Proving the ground-state spin of a star with 6 arms as a site energy varies

The seven sites have one orbital each, and the six bonds are 1–2, 1–3, 1–4, 1–5, 1–6 and 1–7. The Hamiltonian is H = −t Σ hᵢⱼ + U Σ nᵢ↑nᵢ↓, where hᵢⱼ = Σσ (c†ᵢσ cⱼσ + h.c.) hops along a bond. Here t = 1 and U = 6, so energies are in units of t.

Let H(λ) be this Hamiltonian with the energy of sites 3, 4 and 5 raised by λ. E(S) is the finite model's lowest energy with five electrons and total spin S. Which spin is lowest at each point of 0 ≤ λ ≤ 6?

Lower bounds are rounded down, intervals where the spin is proved are rounded inwards, and those that contain a crossing outwards. Percentages come from the printed intervals.

Values on a grid prove nothing in between, but each E is a minimum of functions linear in λ, and so is concave. It therefore lies above the chord through any two lower bounds, between their points, and below the straight line ⟨H(λ)⟩ of any one trial state, whose slope is that state's occupation of the shifted sites. The lower bounds below come from verified Cholesky factorizations (the numbers of multiplets are 490 for S = 1/2 and 224 for S = 3/2; 0.7 s in all), and the lines from the lowest state at each point, rounded upwards.

λ | E(1/2) ≥ | line above E(1/2) | E(3/2) ≥ | line above E(3/2) | other spins ≥
0 | −3.4193 | −3.4192 + 2.3919λ | −3.3319 | −3.3318 + 2.0127λ | −2.4495
0.5 | −2.6616 | −3.3897 + 1.4563λ | −2.6246 | −3.3061 + 1.3633λ | −1.5918
1 | −1.9636 | −3.2998 + 1.3363λ | −1.9679 | −3.2324 + 1.2646λ | −0.7734
1.4 | −1.4475 | −3.1905 + 1.2451λ | −1.4768 | −3.1455 + 1.192λ | −0.1510
2 | −0.7382 | −2.9823 + 1.1221λ | −0.7915 | −2.9805 + 1.0946λ | 0.7269
3 | 0.2940 | −2.5455 + 0.9466λ | 0.2308 | −2.6275 + 0.9529λ | 2.0571
4 | 1.1573 | −1.9581 + 0.7789λ | 1.1150 | −2.1409 + 0.814λ | 3.2679
4.5 | 1.5248 | −1.5825 + 0.6906λ | 1.5036 | −1.8239 + 0.7395λ | 3.8441
5 | 1.8473 | −1.1495 + 0.5994λ | 1.8538 | −1.4502 + 0.6609λ | 4.4067
6 | 2.3569 | −0.1826 + 0.4233λ | 2.4336 | −0.5627 + 0.4995λ | 5.5029

The lines above E(3/2) from λ = 3 and 4 meet at λ ≈ 3.5032, at a height of 0.7107. The nearest rival chord, under E(1/2), is at 0.7284 there and clears both ends too, so S = 3/2 on that whole interval. Between λ = 6 and 5, the chord under E(3/2) minus the line −0.1826 + 0.4233λ above E(1/2) goes from 0.0764 to −0.0801, which gives S = 1/2 from 6 down to 5.52. Between λ = 4.5 and 5, the chord under E(1/2) minus the line −1.8239 + 0.7395λ above E(3/2) goes from 0.02095 to −0.0263, which gives S = 3/2 from 4.5 up to 4.72. The points were chosen one at a time, each near the middle of a long stretch that was still open. Using every interval's chords and the lines from its two ends, they decide this much:

point added | proved | share of the range left open
0 and 6 | S = 1/2 on (0, 0.06) and (5.86, 6) | 97%
4 | S = 1/2 on (0, 0.06) and (5.68, 6); S = 3/2 on (3.88, 4.19) | 89%
2 | S = 1/2 on (0, 0.07) and (5.68, 6); S = 3/2 on (1.79, 2.36) and (3.69, 4.19) | 76%
1 | S = 1/2 on (0, 0.08) and (5.68, 6); S = 3/2 on (0.98, 1.1), (1.6, 2.36) and (3.69, 4.19) | 70%
5 | S = 1/2 on (0, 0.08), (4.96, 5.32) and (5.52, 6); S = 3/2 on (0.98, 1.1), (1.6, 2.36) and (3.69, 4.34) | 59%
3 | S = 1/2 on (0, 0.08), (4.96, 5.32) and (5.52, 6); S = 3/2 on (0.98, 1.1) and (1.6, 4.34) | 37%
0.5 | S = 1/2 on (0, 0.8), (4.96, 5.32) and (5.52, 6); S = 3/2 on (0.97, 1.1) and (1.6, 4.34) | 25%
4.5 | S = 1/2 on (0, 0.8), (4.94, 5.32) and (5.52, 6); S = 3/2 on (0.97, 1.1) and (1.6, 4.72) | 18%
1.4 | S = 1/2 on (0, 0.8), (4.94, 5.32) and (5.52, 6); S = 3/2 on (0.97, 4.72) | 9.8%

The doublet and the quartet cross somewhere in 0.80 ≤ λ ≤ 0.97. At λ = 1 their lines' slopes are 1.3363 and 1.2646, so raising λ favours the quartet. The quartet and the doublet cross somewhere in 4.72 ≤ λ ≤ 4.94. At λ = 5 their lines' slopes are 0.6609 and 0.5994, so raising λ favours the doublet.